Onsager's bound for 48 ions in a round harmonic trap

48 classical point ions move in three dimensions: 8 of kind A (charge q = 2, stiffness s = 1), 15 of kind B (charge q = 3, stiffness s = 3) and 25 of kind C (charge q = 2, stiffness s = 4). A pair at distance r has the energy qq′/r, and the trap gives each particle qsρ²/2, where ρ is its distance from the centre. A charge 10 of the same sign is fixed at the centre. Enclose the lowest energy E₀.

Bounds are rounded outwards (lower ones down, upper ones up). Percentage gaps come from the printed bounds.

Onsager's idea is to smear each charge over a ball of radius a. By Newton's theorem that can only lower the repulsions, and it adds the self-energy 3q²/(5a). The result is a charged fluid, whose energy is convex in its density, so it can't lie below the fluid's equilibrium.

The fluid. A layer that encloses the charge y balances at ρ³ = y/s, and adds (3/2)(sy²)^(1/3) per unit charge, whose integral is 0.9(sy⁵)^(1/3). Stiffer kinds lie inside, with empty gaps between them.
kind | y | ρ | energy
C | 10 to 60 | 1.357 to 2.466 | 1247.4
B | 60 to 105 | 2.714 to 3.271 | 1839.8
A | 105 to 121 | 4.718 to 4.946 | 560.9
The total is 3648.1.

Smearing also raises a particle's trap energy by (3/10)qsa². The two costs are least at a³ = q/s, when the ball has the fluid's density, and then total 0.9q²/a. The table uses the unrounded a.
kind | a | cost each | cost in all
A | 1.2599 | 2.85732 | 22.9
B | 1 | 8.1 | 121.5
C | 0.7937 | 4.53572 | 113.4
Subtracting 257.8 gives E₀ ≥ 3390.3.

The best of 300 numerical descents gives 3390.3 ≤ E₀ ≤ 3426.2. Its particles lie at these ρ:
kind | fluid | crystal | 2a | median distance to the nearest particle of any kind
A | 4.72–4.95 | 8 at 4.72–4.74 | 2.52 | 2.66
B | 2.71–3.27 | 15 at 2.86–2.88 | 2.00 | 1.48
C | 1.36–2.47 | 25 at 1.83–2.27 | 1.59 | 1.30

Overlapping balls account for 1.1% of the gap (uncertified, from unrounded values): 57 BC pairs within 1.79, the closest at 1.46 (0.6%) and 47 CC pairs within 1.59, the closest at 1.25 (0.5%). The rest is the smeared crystal's energy above the fluid's. Relative to the correlation energy, 221.9, by which the crystal undercuts the 3648.1 of the fluid, the gap is 16%. Other shapes, each at its best size, do no better:
smearing | lower bound | gap
hollow spheres | 3377.4 | 22%
Gaussian clouds | 3381.5 | 20%
balls of one radius, 0.913 | 3384.8 | 19%

By the virial theorem the trap holds a third of E₀, so in any ground state its energy is between 1130.1 and 1142.1.